Six quantum particles joined as a network of 9 bonds: bounds from springs

Six distinguishable particles of mass 1 move in the three-dimensional continuum at zero total momentum. They are bonded along 13, 15, 16, 25, 26, 35, 36, 45, 46, and H = Σpᵢ²/2mᵢ + Σ_bonds v(r), with ħ = 1. Bound the ground-state energy E for v = −1/r and v = r^(3/2).

Bounds are rounded outwards (lower ones down, upper ones up), and the constants in their formulas in the safe direction; error margins can move even an exact value by one in its last digit. Percentages come from the printed numbers.

If the kinetic energy is at least Σap², with each p conjugate to its bond, then E is at least the sum of the lowest levels e(a) of ap² + v. The naive split divides each particle's 1/2m equally among its bonds. Any springs kr²/2 on the bonds give a split that wastes nothing: if their ground state has ⟨r²⟩ = (3/2)D on a bond, then a = kD²/2 and p = Σₗ⟨rₗ·r⟩pₗ/⟨r²⟩ (optimized Hall–Post). In the tables D, a and e are rounded down in turn, and sums count each bond of a row. For k = 1 the normal modes' z = ω² solve (z − 2)²(z − 4)²(z − 6) = 0, and are 2, 2, 4, 4, 6, so Σω = ΣD ≈ 9.278.
bonds | naive a | D | a
13 | 1/6 + 1/6 = 1/3 | 0.9999999 | 0.4999999
15, 16, 35, 36 | 1/6 + 1/8 = 7/24 | 0.9829629 | 0.4831080
25, 26, 45, 46 | 1/4 + 1/8 = 3/8 | 1.0865163 | 0.5902588

For v = −1/r, scaling gives e(a) = −0.25/a. The best springs obey k ∝ 1/D^(3/2), solved by iteration (0.04 s) and rounded.
bond | naive e | e at k = 1 | tuned k | D | a | e
13 | −0.7500 | −0.5001 | 1 | 1.0025 | 0.5025 | −0.4976
15 (×4) | −0.8572 | −0.5175 | 0.99 | 1.0099 | 0.5048 | −0.4953
25 (×4) | −0.6667 | −0.4236 | 0.71 | 1.2603 | 0.5638 | −0.4435
Summing over bonds gives E ≥ −6.8456 (naive), −4.2645 (k = 1) and −4.2528 (tuned k). Parabolas α + 0.0862 kr²/2 that touch v lie above it, so envelope theory gives Σα + (3/2)Σω ≤ −5.6687 + 12.8721 × √0.0862, and E ≤ −1.8894. A Gaussian with variances sD has ⟨H⟩ ≤ 3.2181/s − 6.8154/√s, so E ≤ −3.6084 at s = 0.892. Write it as exp(−ρ²/4s). Any function of this hyperradius ρ sees at most −0.85816∇² − 25.049/ρ in 15 dimensions, the operator that reproduces those terms, so E ≤ −3.7304. A sum of 50 Gaussians reaches −3.9431 (10 s).
Thus −4.2528 ≤ E ≤ −3.9431. Relative to the best upper bound, the three splits fall short by 74%, 8.2% and 7.9%, and the envelope misses by 52%. Tuning the springs closes 4% of the gap left at k = 1.

For v = r^(3/2), scaling gives e(a) ≥ 2.70809 a^(3/7). The best springs obey k ∝ 1/D^(1/4), solved by iteration (0.05 s) and rounded.
bond | naive e | e at k = 1 | tuned k | D | a | e
13 | 1.691 | 2.012102 | 1 | 0.9999999 | 0.4999999 | 2.012102
15 (×4) | 1.597 | 1.982683 | 1 | 0.9851223 | 0.4852329 | 1.986416
25 (×4) | 1.778 | 2.160421 | 0.97 | 1.1009808 | 0.5878969 | 2.156712
Summing over bonds gives E ≥ 15.191 (naive), 18.584518 (k = 1) and 18.584614 (tuned k). Parabolas α + 1.42 kr²/2 that touch v lie above it, so envelope theory gives Σα + (3/2)Σω ≤ 2.765 + 13.819 × √1.42, and E ≤ 19.233. A Gaussian with variances sD has ⟨H⟩ ≤ 3.45462/s + 19.8983 s^(3/4), so E ≤ 18.5998 at s = 0.433. Functions of its hyperradius see at most −0.921232∇² + 2.64310 ρ^(3/2) in 15 dimensions, so E ≤ 18.5957. A sum of 50 Gaussians reaches 18.5904 (15 s).
Thus 18.584614 ≤ E ≤ 18.5904. Relative to the best upper bound, the three splits fall short by 18%, 0.032% and 0.031%, and the envelope misses by 3.5%. Tuning the springs closes 2% of the gap left at k = 1.